Casimir bounds for Fe₁₆ as a 16-site fragment of the honeycomb lattice

All 16 sites are Fe³⁺ (s = 5/2). H = Σ J Sᵢ·Sⱼ over 17 bonds (model values, cm⁻¹):
J = 30 on 1–3, 2–6, 3–7, 4–8, 5–9, 6–10, 7–11, 8–9, 8–12, 9–13, 10–14, 11–15, 14–16
J = 10 on 3–4, 5–6, 11–12, 13–14
Bound E₀, the lowest of its 2.8×10¹² energies, by splitting H into solvable pieces.

Bounds, including those in the coupled state's steps, are rounded outwards (lower ones down, upper ones up). Gaps, the slack and its shares come from the printed numbers.

If H is a sum of pieces, E₀ is at least the sum of their lowest eigenvalues. S(A) sums the spins on the sites A, so S(A)² = Σ s(s+1) + 2Σ Sᵢ·Sⱼ. Two such spins of sizes a and b, coupled to c (written a ⊗ b → c), have S(A)·S(B) = [c(c+1) − a(a+1) − b(b+1)]/2. Images are under the 8 symmetries generated by (2 16)(5 13)(6 14) and (1 2)(3 6)(4 5)(7 10)(8 9)(11 14)(12 13)(15 16).

Minimizing each bond, E₀ ≥ −13×30×(5/2)×(5/2 + 1) − 4×10×(5/2)×(5/2 + 1) = −3762.5. That would need S₃·S(1,4,7) = −3×8.75 = −26.25, below its minimum −21.25.

A star is a site with some of its neighbours. A linear program shares the couplings among stars:
  10 S₃·S(1,4,7) ≥ −10×(5/2)×(15/2 + 1) = −212.5; likewise S₆·S(2,5,10), S₁₁·S(7,12,15) and S₁₄·S(10,13,16)
  15 S₈·S(4,9,12) ≥ −15×(5/2)×(15/2 + 1) = −318.75; likewise S₉·S(5,8,13)
  20 S₃·S(1,7) ≥ −20×(5/2)×(5 + 1) = −300; likewise S₆·S(2,10), S₁₁·S(7,15) and S₁₄·S(10,16)
  15 S₈·S(4,12) ≥ −15×(5/2)×(5 + 1) = −225; likewise S₉·S(5,13)
Pairs in several pieces get their full J: 20 + 10 = 30 on 1–3, 3–7; 2×15 = 30 on 4–8, 8–9 (and pairs equivalent by symmetry). So E₀ ≥ −4×212.5 − 2×318.75 − 4×300 − 2×225 = −3137.5.

Any state's mean energy bounds E₀ from above. A collinear state with 2, 3, 5, 8, 10, 11, 13, 16 down satisfies every bond and gives −13×187.5 − 4×62.5 = −2687.5. In a coupled state Sᵢ acts as gᵢS(A) (projection theorem), with g = 1 at first. Joining A to B adds the energy K times the product S(A)·S(B), where K = Σ J gᵢgⱼ over the bonds between them:
  Align S(1,7) to 5: g = 1/2.
  Align S(4,12) to 5: g = 1/2.
  Align S(5,8,13) to 15/2: g = 1/3.
  Align S(10,16) to 5: g = 1/2.
  S(10,16) with S₁₄, 5 ⊗ 5/2 → 5/2: product (8.75 − 30 − 8.75)/2 = −15, K = 2×30×(1/2) = 30, energy −450; g scales by (30 − 15)/8.75 = 12/7 and −5/7.
  S₂ with S(10,14,16), 5/2 ⊗ 5/2 → 5: product (30 − 8.75 − 8.75)/2 = 6.25, K = 0, energy 0; g scales by 1/2 and 1/2.
  S(2,10,14,16) with S₆, 5 ⊗ 5/2 → 5/2: product (8.75 − 30 − 8.75)/2 = −15, K = 30×(1/2) + 30×(3/7) = 195/7, energy −2925/7; g scales by (30 − 15)/8.75 = 12/7 and −5/7.
  S(1,7) with S₃, 5 ⊗ 5/2 → 5/2: product (8.75 − 30 − 8.75)/2 = −15, K = 2×30×(1/2) = 30, energy −450; g scales by (30 − 15)/8.75 = 12/7 and −5/7.
  S(5,8,13) with S₉, 15/2 ⊗ 5/2 → 5: product (30 − 63.75 − 8.75)/2 = −21.25, K = 3×30×(1/3) = 30, energy −637.5; g scales by (63.75 − 21.25)/30 = 17/12 and −5/12.
  S(2,6,10,14,16) with S(5,8,9,13), 5/2 ⊗ 5 → 15/2: product (63.75 − 8.75 − 30)/2 = 12.5, K = 10×(−5/7)×(17/36) + 10×(−30/49)×(17/36) = −5525/882, energy < −78.3; g scales by (8.75 + 12.5)/63.75 = 1/3 and 2/3.
  S(2,5,6,8,9,10,13,14,16) with S(4,12), 15/2 ⊗ 5 → 5/2: product (8.75 − 63.75 − 30)/2 = −42.5, K = 2×30×(17/54)×(1/2) = 85/9, energy −7225/18; g scales by (63.75 − 42.5)/8.75 = 17/7 and −10/7.
  S(1,3,7) with S₁₅, 5/2 ⊗ 5/2 → 5: product (30 − 8.75 − 8.75)/2 = 6.25, K = 0, energy 0; g scales by 1/2 and 1/2.
  S(2,4,5,6,8,9,10,12,13,14,16) with S₁₁, 5/2 ⊗ 5/2 → 5: product (30 − 8.75 − 8.75)/2 = 6.25, K = 10×(−5/7) = −50/7, energy −625/14; g scales by 1/2 and 1/2.
  S(1,3,7,15) with S(2,4,5,6,8…14,16), 5 ⊗ 5 → 0: product (0 − 30 − 30)/2 = −30, K = 10×(−5/14)×(−5/14) + 30×(3/7)×(1/2) + 30×(1/2)×(1/2) = 745/49, energy −22350/49.
So E₀ ≤ −2×450 − 2925/7 − 637.5 − 78.3 − 7225/18 − 625/14 − 22350/49 < −2935.8, with S = 0.

method | certified E₀ | relative gap to −3039.9
17 bonds | ≥ −3762.5 | 24%
+ 30 stars | ≥ −3137.5 | 3.2%
+ mixtures of S(A)², S(B)², S(A)·S(B) on pairs, ≤ 6 connected sites, stars or bicliques (0.2 s) | ≥ −3137.5 | 3.2%
SDP, ⟨O†O⟩ ≥ 0 for O linear in the spins (31 moments, <0.1 s) | ≥ −3762.6 | 24%
SDP, O quadratic (1283 moments, 3 s) | ≥ −3044.2 | 0.14%
collinear | ≤ −2687.5 | 12%
coupled | ≤ −2935.8 | 3.4%
matrix-product state (80 multiplets kept, S = 0, 3 s) | ≤ −3039.9 | 0

Uncertified ⟨Sᵢ·Sⱼ⟩, averaged over images, in the matrix-product state (coupled state in brackets): −7.53 (−7.50) on 1–3, −5.86 (−4.03) on 3–4, −7.02 (−6.96) on 3–7, −7.20 (−6.89) on 4–8, −6.48 (−7.08) on 8–9. The last split's slack, −3039.9 + 3137.5 = 97.6, divides among its pieces by how far their means in that state (from unrounded correlations) exceed their minima:
piece | mean | minimum | share with images
20 S₃·S(1,7) | −291.1 | −300 | 36%
10 S₃·S(1,4,7) | −204.2 | −212.5 | 34%
15 S₈·S(4,12) | −216.1 | −225 | 18%
15 S₈·S(4,9,12) | −313.2 | −318.75 | 11%
Rounding makes the shares total 99%.